Exactly solvable pieces for the mixed-spin (3/2, 1/2) Heisenberg model on the Lieb lattice

Spins 3/2 (A sites) and 1/2 (B sites) sit on the infinite Lieb lattice (a square lattice with an extra site on every bond). Its 2D cell has three sites (A, B1, B2), and B1(0,1) is B1 shifted by (0,1) cells. Each cell's four bonds are equivalent, with J = 1: A–B1, A–B1(0,1), A–B2, A–B2(1,0).
H = Σ J Sᵢ·Sⱼ counts each bond once, with ħ = 1. Bound the ground-state energy per site, e.

Decimal bounds are rounded outwards (lower ones down, upper ones up). Gaps and percentages come from the printed numbers.

Let c be the mean of ⟨S·S⟩ over the bonds. There are 4/3 bonds per site, so e = (4/3)c. An operator inequality on a small piece, averaged over its symmetry copies, constrains c in any state. Minimizing e under such constraints gives a lower bound. A piece's sites are numbered as listed, and a sum of spins shares its letter with its quantum number.

Single bonds allow −5/4 ≤ c ≤ 3/4 for spins 1/2 and 3/2, so e ≥ −5/3, with the optimum c = −5/4.

Stars.
(a) On the two-arm star {B1, A, A(0,−1)}, K = S₂+S₃ and T = S₁+K give S₁·K = (1/2)T(T+1) − (1/2)K(K+1) − 3/8, with minimum −2 at (K, T) = (3, 5/2) (next −3/2 at (2, 3/2), then −1 at (1, 1/2)). Its two bonds give 2c ≥ −2, which the last optimum's −5/2 violates.
By (a), e = (2/3)(2c) ≥ −4/3, now at c = −1.

Trial states give upper bounds.
Put B1 and B2 down and A up in every cell. Then 4 of 4 bonds are antiparallel, so c = −3/4 and e ≤ −1.
On each antiparallel bond, with i up and j down, now apply exp(−2iθ SˣᵢSʸⱼ), and write s = sin θ, u = cos θ. These gates commute, and a partner of spin S shortens a site's mean spin by u^(2S). Summing 2S over a site's partners gives m = 4 (A) and 6 (B1, B2). With g = uᵐ⁻¹, a gated bond's ⟨S·S⟩ is multiplied by gᵢgⱼ + s(gᵢ + gⱼ):
  c = −(3/4)u⁸ − (3/4)su³ − (3/4)su⁵
At s = 0.21, c ≈ −0.91409999 and e ≤ −1.2187.

Each row keeps the pieces above it, except in the last column. Gaps run from the exact fractions above to the −1.2187 of the gated state, relative to its magnitude.
pieces added | inequalities kept for these pieces (the strongest for each left side) | e ≥ | gap | e ≥ from these and single bonds
single bonds | 2 | −1.6667 | 37% | −1.6667
stars | 1 | −1.3334 | 9.4% | −1.3334

So −1.3334 ≤ e ≤ −1.2187.